Two-electron density-matrix bounds for hydroxydiacetylene (C₄H₂O) with C3–C4 at 1.5 Å, (8e, 8o)

The model geometry is planar Cs, with these bond lengths in Å: C1–C2 1.20; C2–C3 1.36; C3–C4 1.21; C4–O 1.29; C1–H1 1.05; O–H2 1.06. Angles: C2–C1–H1 180°, C1–C2–C3 180°, C2–C3–C4 180°, C3–C4–O 180°, H2–O–C4 110°. From there C3–C4 is set to 1.5 Å, the pieces moving rigidly. H is the Coulomb Hamiltonian of 8 electrons in the 8 natural orbitals of a ¹A′ CASSCF/6-31G solution, with 13 inner orbitals (11 a′, 2 a″) kept full. This finite model is defined by its integrals in double precision, and its lower bounds say nothing about the continuum.

Orbitals (Cs labels; main atomic weights):
1 (a′): σ(C2–C3); C2 2p 35%, C3 2s 25%, C3 2p 23%
2 (a′): σ(C3–C4); C4 2s 29%, C3 2p 25%, C4 2p 23%
3 (a″): π(C3–C4); C3 2p 54%, C4 2p 40%
4 (a′): in-plane π(C3–C4); C3 2p 48%, C4 2p 47%
5 (a′): in-plane π*(C3–C4); C4 2p 47%, C3 2p 44%
6 (a″): π*(C3–C4); C4 2p 51%, C3 2p 39%
7 (a′): σ*(C3–C4); C3 2s 38%, C4 2s 36%
8 (a′): σ*(C2–C3); C3 2p 35%, C2 2s 30%, C2 2p 18%

The determinant Φ with occupations |22220000⟩ lies at −227.1096 hartree. E is H's lowest singlet eigenvalue, in millihartree (mEh) from there, and −E will be called the correlation energy. How closely does each positivity condition bound E, and what does it forbid?

Energy bounds are rounded outwards (lower ones down, upper ones up). The gaps and percentages that follow come from the printed numbers, and are rounded down where marked ≥.

⟨H⟩ is linear in the one- and two-electron density matrices (the moments), so its minimum under conditions that every state obeys is a lower bound, here certified in interval arithmetic. The minimizing moments are called the optimum. With annihilators a, occupations n = a†a and their total N, ⟨B†B⟩ ≥ 0 for any linear combination B of monomials aa (D), a†a† (Q) or a†a (G). For aaa (T1) or a†aa (T2), the three-electron terms cancel in ⟨B†B + BB†⟩ ≥ 0. The moments are spin-invariant, and obey the sum rules ⟨X(N − 8)⟩ = ⟨XS_z⟩ = 0 for X = 1 or a†a. So the 8 electrons form 10 singlet and 18 triplet pairs, as do the 8 holes. The 616 distinct moments fill blocks of these sizes.
operators | A′ | A″
D, Q, spin 0 | 24 | 12
D, Q, spin 1 | 16 | 12
G, spin 0 | 40 | 24
G, spin 1 | 40 | 24
T1, spin 1/2 | 94 | 74
T1, spin 3/2 | 26 | 30
T2, spin 1/2 | 288 | 224
T2, spin 3/2 | 120 | 104

H couples Φ by V = 150 mEh to a function with occupations |22202000⟩ that lies Δ = 528 above it, so those two alone reach about Δ/2 − √(V² + Δ²/4) = −40. Full CI (924 ¹A′ functions) gives a state Ψ with the leading weights |22220000⟩ 0.860, |22202000⟩ 0.031, |22111100⟩ 0.029, |22020200⟩ 0.027, |21211010⟩ 0.013, |21120110⟩ 0.013 and occupations 1.986, 1.956, 1.883, 1.875, 0.123, 0.114, 0.052, 0.011. Ψ proves E ≤ −170.756 and is numerically exact, so a lower bound's gap to that is its own slack. Among cheaper upper bounds, CISD (87 functions) gives −151.7, CISDT (299 functions) gives −152.3 and CISDTQ (625 functions) gives −169.93.

In the ladder, Pauli caps each spin orbital at one electron. An eigenvalue is the least value of a condition's mean square over B with coefficients of norm 1, and the last column has those below −10⁻⁵ of the next two conditions, at each optimum.
conditions | E ≥ | gap | gap over −E | seconds | eigenvalues
D | −5388 | 5217.244 | 3055% | 0.1 | Q −3.0, G −12
D+Pauli | −2994 | 2823.244 | 1653% | 0.1 | Q −1.0, G −5.6
DQ | −1011 | 840.244 | 492% | 0.2 | G −1.9, T1 −0.41
DG | −198.8 | 28.044 | 16% | 0.2 | Q −0.077, T1 −0.076
DQG | −189.45 | 18.694 | 11% | 0.2 | T1 −0.011, T2 −0.014
DQG+T1 | −179.53 | 8.774 | 5.1% | 0.5 | T2 −0.0052
DQG+T2 | −172.753 | 1.997 | 1.2% | 3.7 | –
DQG+T1+T2 | −172.753 | 1.997 | 1.2% | 3.9 | –

D alone lets orbital 1 [σ(C2–C3)] hold 3.96 electrons, and Pauli closes 46% of the D gap.

The D+Pauli optimum violates Q, for example on orbital 1 [σ(C2–C3)]. For B = a†₁↑a†₁↓, B†B = (1−n₁↑)(1−n₁↓) = 1 − n₁↑ − n₁↓ + n₁↑n₁↓ has the mean 0.005 in Ψ, but −0.942 in that optimum. In all, Q closes 70% of the D+Pauli gap. Imposing this inequality alone gives E ≥ −2588, or 20% of the gain from Q.

The DQ optimum violates G, for example on orbitals 4 [in-plane π(C3–C4)] and 5 [in-plane π*(C3–C4)]. Take B₁ = a†₅↓a₄↓ and B₂ = a†₄↑a₅↑.
rounded mean of | Ψ | DQ
B₁†B₁ = n₄↓(1−n₅↓) = n₄↓ − n₄↓n₅↓ | 0.931 | 0.617
B₂†B₂ = (1−n₄↑)n₅↑ = n₅↑ − n₄↑n₅↑ | 0.055 | 0.128
B₁†B₂ = a†₄↓a₅↓a†₄↑a₅↑ = a†₄↑a†₄↓a₅↓a₅↑ | −0.182 | −0.482
In the last column the cross term's size exceeds the Cauchy–Schwarz limit √(0.617×0.128) = 0.281. For B = B₁ + B₂, ⟨B†B⟩ = 0.617 + 0.128 − 2×0.482 = −0.219, against 0.622 in Ψ. In all, G closes 98% of the DQ gap. Imposing this 2×2 block alone gives E ≥ −1009, or 0.2% of the gain from G. All of G on these 2 orbitals gives E ≥ −1009, or 0.2% of that gain.

The DG optimum violates Q, for example on orbitals 3 [π(C3–C4)] and 6 [π*(C3–C4)]. Take B₁ = a†₆↑a†₆↓ and B₂ = a†₃↑a†₃↓.
rounded mean of | Ψ | DG
B₁†B₁ = (1−n₆↑)(1−n₆↓) = 1 − n₆↑ − n₆↓ + n₆↑n₆↓ | 0.920 | 0.918
B₂†B₂ = (1−n₃↑)(1−n₃↓) = 1 − n₃↑ − n₃↓ + n₃↑n₃↓ | 0.035 | 0.030
B₁†B₂ = a₆↓a₆↑a†₃↑a†₃↓ = a†₃↑a†₃↓a₆↓a₆↑ | −0.171 | −0.189
In the last column the cross term's size exceeds the Cauchy–Schwarz limit √(0.918×0.030) = 0.166. For B = B₁ + 4B₂, ⟨B†B⟩ = 0.918 + 16×0.030 − 8×0.189 = −0.114, against 0.112 in Ψ. In all, Q closes 33% of the DG gap. Imposing this 2×2 block alone gains next to nothing. All of Q on these 2 orbitals gains next to nothing.

The DQG optimum violates T1, for example on orbitals 3 [π(C3–C4)], 6 [π*(C3–C4)] and 7 [σ*(C3–C4)]. Take B₁ = a₇↓a₇↑a₃↑ and B₂ = a₆↓a₆↑a₃↑ (braces are anticommutators).
rounded mean of | Ψ | DQG
{B₁†, B₁} = n₃↑n₇↑n₇↓ + (1−n₃↑)(1−n₇↑)(1−n₇↓) = 1 − n₃↑ − n₇↑ − n₇↓ + n₃↑n₇↑ + n₃↑n₇↓ + n₇↑n₇↓ | 0.0530 | 0.0533
{B₂†, B₂} = n₃↑n₆↑n₆↓ + (1−n₃↑)(1−n₆↑)(1−n₆↓) | 0.0027 | 0.0000
{B₁†, B₂} = [n₃↑ + (1−n₃↑)]a†₇↑a†₇↓a₆↓a₆↑ = a†₇↑a†₇↓a₆↓a₆↑ | 0.0091 | 0.0141
In the last column B₂ has a mean square of about zero, which by Cauchy–Schwarz leaves no room for such a cross term. For B = B₁ − 3B₂, ⟨B†B + BB†⟩ = 0.0533 + 9×0.0000 − 6×0.0141 = −0.0313, against 0.0227 in Ψ. In all, T1 closes 53% of the DQG gap. Imposing this 2×2 block alone gives E ≥ −189.43, or 0.2% of the gain from T1. All of T1 on these 3 orbitals gives E ≥ −189.29, or 1.6% of that gain.

The DQG optimum violates T2, for example on orbitals 5 [in-plane π*(C3–C4)], 6 [π*(C3–C4)] and 7 [σ*(C3–C4)]. Take B₁ = a†₆↓a₇↑a₅↑ and B₂ = a†₇↓a₆↑a₅↑.
rounded mean of | Ψ | DQG
{B₁†, B₁} = n₅↑(1−n₆↓)n₇↑ + (1−n₅↑)n₆↓(1−n₇↑) = n₆↓ − n₅↑n₆↓ + n₅↑n₇↑ − n₆↓n₇↑ | 0.0321 | 0.0330
{B₂†, B₂} = n₅↑n₆↑(1−n₇↓) + (1−n₅↑)(1−n₆↑)n₇↓ | 0.0150 | 0.0016
{B₁†, B₂} = −[n₅↑ + (1−n₅↑)]a†₇↑a†₇↓a₆↓a₆↑ = −a†₇↑a†₇↓a₆↓a₆↑ | −0.0091 | −0.0141
In the last column the cross term's size exceeds the Cauchy–Schwarz limit √(0.0330×0.0016) = 0.0073. For B = B₁ + 2B₂, ⟨B†B + BB†⟩ = 0.0330 + 4×0.0016 − 4×0.0141 = −0.0170, against 0.0557 in Ψ. In all, T2 closes 89% of the DQG gap. Imposing this 2×2 block alone gives E ≥ −189.41, or 0.2% of the gain from T2. All of T2 on these 3 orbitals gives E ≥ −189.27, or 1.1% of that gain.

The DQG+T1 optimum violates T2, for example on orbitals 2 [σ(C3–C4)], 3 [π(C3–C4)], 4 [in-plane π(C3–C4)] and 6 [π*(C3–C4)]. Take B₁ = a†₆↓a₆↑a₃↑, B₂ = a†₄↓a₄↑a₃↑ and B₃ = a†₂↓a₃↑a₂↑.
rounded mean of | Ψ | DQG+T1
{B₁†, B₁} = n₃↑n₆↑(1−n₆↓) + (1−n₃↑)(1−n₆↑)n₆↓ = n₆↓ + n₃↑n₆↑ − n₃↑n₆↓ − n₆↑n₆↓ | 0.0121 | 0.0128
{B₂†, B₂} = n₃↑n₄↑(1−n₄↓) + (1−n₃↑)(1−n₄↑)n₄↓ | 0.0117 | 0.0120
{B₃†, B₃} = n₂↑(1−n₂↓)n₃↑ + (1−n₂↑)n₂↓(1−n₃↑) | 0.0089 | 0.0079
{B₁†, B₂} = [n₃↑ + (1−n₃↑)]a†₄↓a†₆↑a₆↓a₄↑ = a†₄↓a†₆↑a₆↓a₄↑ | 0.0047 | 0.0063
{B₁†, B₃} = −[n₃↑ + (1−n₃↑)]a†₂↓a†₆↑a₆↓a₂↑ = −a†₂↓a†₆↑a₆↓a₂↑ | −0.0020 | −0.0031
{B₂†, B₃} = −[n₃↑ + (1−n₃↑)]a†₂↓a†₄↑a₄↓a₂↑ = −a†₂↓a†₄↑a₄↓a₂↑ | 0.0066 | 0.0080
For B = B₁ − 2B₂ + 2B₃, the last column gives ⟨B†B + BB†⟩ = 0.0128 + 4×0.0120 + 4×0.0079 − 4×0.0063 − 4×0.0031 − 8×0.0080 = −0.0092, against 0.0149 in Ψ. In all, T2 closes 77% of the DQG+T1 gap. Imposing this 3×3 block alone gives E ≥ −179.43, or 1.5% of the gain from T2. All of T2 on these 4 orbitals gives E ≥ −179.42, or 1.6% of that gain.

The optima's moments, here and above, are uncertified. In this selection, n with no arrow counts both spins, and S is an orbital's spin.
rounded mean of | Ψ | DQG+T1+T2 | DQG+T1 | DQG | DQ
n₁ | 1.986 | 1.986 | 1.983 | 1.982 | 1.793
n₂ | 1.956 | 1.955 | 1.952 | 1.948 | 1.493
n₃ | 1.883 | 1.878 | 1.873 | 1.867 | 1.486
n₄ | 1.875 | 1.871 | 1.865 | 1.858 | 1.488
n₅ | 0.123 | 0.127 | 0.133 | 0.139 | 0.512
n₆ | 0.114 | 0.119 | 0.123 | 0.129 | 0.514
n₇ | 0.052 | 0.053 | 0.059 | 0.060 | 0.512
n₈ | 0.011 | 0.011 | 0.012 | 0.016 | 0.203
a†₅↑a†₅↓a₄↓a₄↑ | −0.182 | −0.183 | −0.188 | −0.186 | −0.482
a†₆↑a†₆↓a₃↓a₃↑ | −0.171 | −0.173 | −0.176 | −0.173 | −0.459
a†₇↑a†₇↓a₂↓a₂↑ | −0.072 | −0.073 | −0.079 | −0.068 | −0.261
S₃·S₄ | −0.017 | −0.019 | −0.021 | −0.026 | 0.060
S₃·S₆ | −0.017 | −0.016 | −0.019 | −0.018 | 0.090

So −172.753 ≤ E ≤ −170.756. CISD provably holds at least 151.7/189.45 ≥ 80.0% of the correlation energy by DQG, and 151.7/172.753 ≥ 87.8% by DQG+T1+T2.